A donor with three different masses

The masses along x, y and z are 1, 1.25 and 4. In effective atomic units H = ½p_x² + 0.4p_y² + 0.125p_z² − 1/r. Enclose E, the second level with odd parity under x → −x, even parity under y → −y and even parity under z → −z, in the 3D continuum.

Bounds are rounded outwards (lower ones down, upper ones up). Gaps and percentages come from the printed numbers.

Lowering every inverse mass to 0.25 leaves a Coulomb level with n = 3, so E ≥ −1/(2·0.25·3²) ≥ −0.22223.

To prove E ≥ ε, show that H − ε has at most one negative eigenvalue. For a share t of the kinetic energy, write H − ε = [t(p² + λ²)/2 − 1/r] + W. The bracket is diagonal in the Sturmians, which are Coulomb functions with the common exponent λ and ⟨1/r⟩ = 1. Its entries are tλn − 1, with n = radial nodes + ℓ + 1, so only the first few are negative. W is a sum of squares ‖Xψ‖². Projecting each Xψ on a few Sturmians can only lower it, and leaves a finite matrix (Bazley–Fox).

Take t = 0.25, λ = 0.89 and ε = −0.09902, so that W = 0.375p_x² + 0.275p_y² + 0.0000075. Drop the last term, which is positive. Let c₁ to c₈ be ψ's coefficients on (nℓ, abs(m)) = (2p, 1), (3p, 1), (4p, 1), (4f, 3), (4f, 1), (5p, 1), (5f, 3), (5f, 1). The bracket is nonnegative on all others, and on these it gives
  −0.555c₁² − 0.3325c₂² − 0.11c₃² − 0.11c₄² − 0.11c₅² + 0.1125c₆² + 0.1125c₇² + 0.1125c₈².
Projected on n ≤ 4, the term in p_x² adds
  0.3920(c₁ + (33/74)c₂ − (8√10/185)c₃ − (18/37)c₄ + 0.3768c₅ − (6√5/185)c₆ − (9√2/74)c₇ + (9√30/370)c₈)²
  + 0.4465(c₂ + (7√10/55)c₃ + (1/33)c₄ − (√15/165)c₅ − (4√5/55)c₆ − (3√2/11)c₇ + (3√30/55)c₈)²
  + 0.3823(c₃ + (√10/42)c₄ − (√6/42)c₅ + (√2/2)c₆ + (2√5/21)c₇ − (2√3/21)c₈)²
  + 0.1907(c₄ + (√2/4)c₇)²
  + 0.1907(c₅ + (√2/4)c₈)²
  + 0.1669(c₆)²
  + 0.1669(c₇)²
  + 0.1669(c₈)².
The term in p_y² adds
  0.09324(c₁ + (3/8)c₂ − (√10/10)c₃ + (3/2)c₄ + (√15/10)c₅ − (3√5/40)c₆ + (3√2/8)c₇ + (√30/40)c₈)²
  + 0.09178(c₂ − (√5/5)c₆ + √2 c₇ + (√30/15)c₈)².
The sum has the diagonal −0.0698, 0.297, 0.361, 0.386, 0.152, 0.505, 0.608, 0.374. Eliminating c₈ down to c₁ gives the pivots 0.374, 0.607, 0.484, 0.129, 0.333, 0.218, −0.021, 0.748. With only one negative pivot, E ≥ −0.09902.

Now every square is projected on n ≤ N + 1 and ℓ ≤ max ℓ + 1. The upper bound is Rayleigh–Ritz's on n ≤ N, with its own λ, and both are checked in interval arithmetic.
N | max ℓ | functions | λ | t | lower | upper | gap/binding | seconds, given λ
3 | 2 | 2 | 0.85 | 0.24 | −0.099 | −0.0684 | 0.39 | 0.04
4 | 3 | 5 | 0.8 | 0.24 | −0.0863 | −0.0714 | 0.19 | 0.05
6 | 5 | 14 | 0.8 | 0.24 | −0.0791 | −0.0764 | 0.035 | 0.05
8 | 7 | 30 | 0.8 | 0.24 | −0.07808 | −0.07769 | 0.0050 | 0.06
11 | 10 | 70 | 1 | 0.15 | −0.077909 | −0.077873 | 4.6e-4 | 0.07
15 | 11 | 154 | 1 | 0.15 | −0.0778914 | −0.0778881 | 4.2e-5 | 0.1
21 | 13 | 336 | 1.2 | 0.1 | −0.07788952 | −0.07788923 | 3.7e-6 | 0.3
29 | 16 | 672 | 1.5 | 0.069 | −0.077889345 | −0.077889321 | 3.1e-7 | 1
The binding energy obeys 0.077889321 ≤ −E ≤ 0.077889345, and relative gaps use its lower end. The earlier lower bounds fall short of the best upper one by 185% (heaviest mass) and 27% (the worked projection).

At N = 15 and ε = −0.0778914, W = 0.425p_x² + 0.325p_y² + 0.05p_z² + 0.0028914. Without the term in p_x², the bound is −0.24; without p_y², the bound is −0.107; without p_z², the bound is −0.089.

Keeping only the lowest angular momenta, at N = 15 and the same λ, with t searched afresh:
max ℓ | its weight in ψ at N = 29 (uncertified) | lower | upper
1 | 0.8533 | −0.098 | −0.0685
3 | 0.1204 | −0.0823 | −0.0753
5 | 0.0230 | −0.07836 | −0.07742
7 | 0.0029 | −0.077942 | −0.077825
9 | 3.1e-4 | −0.0778958 | −0.0778817

The best Ritz function's moments (uncertified) are ⟨1/r⟩ ≈ 0.156, ⟨x²⟩ ≈ 51.9, ⟨y²⟩ ≈ 15.8, ⟨z²⟩ ≈ 17.6, ⟨p_x²⟩ ≈ 0.0899, ⟨p_y²⟩ ≈ 0.0355 and ⟨p_z²⟩ ≈ 0.150.

Other levels, bounded the same way:
sector | level | lower | upper | level − E ≥ | ≤
even in x, even in y, even in z | 1 | −0.812996 | −0.812908 | −0.735107 | −0.735018
even in x, even in y, odd in z | 1 | −0.279484 | −0.279479 | −0.201595 | −0.201589
even in x, odd in y, even in z | 1 | −0.180998 | −0.180996 | −0.103109 | −0.103106
odd in x, even in y, even in z | 1 | −0.164354 | −0.164352 | −0.086465 | −0.086462

Varying the mass along z:
mass along z | binding at least | at most
1.2 | 0.060235 | 0.060238
2.8 | 0.071733 | 0.071735
4 | 0.077889 | 0.077890
5.6 | 0.084656 | 0.084660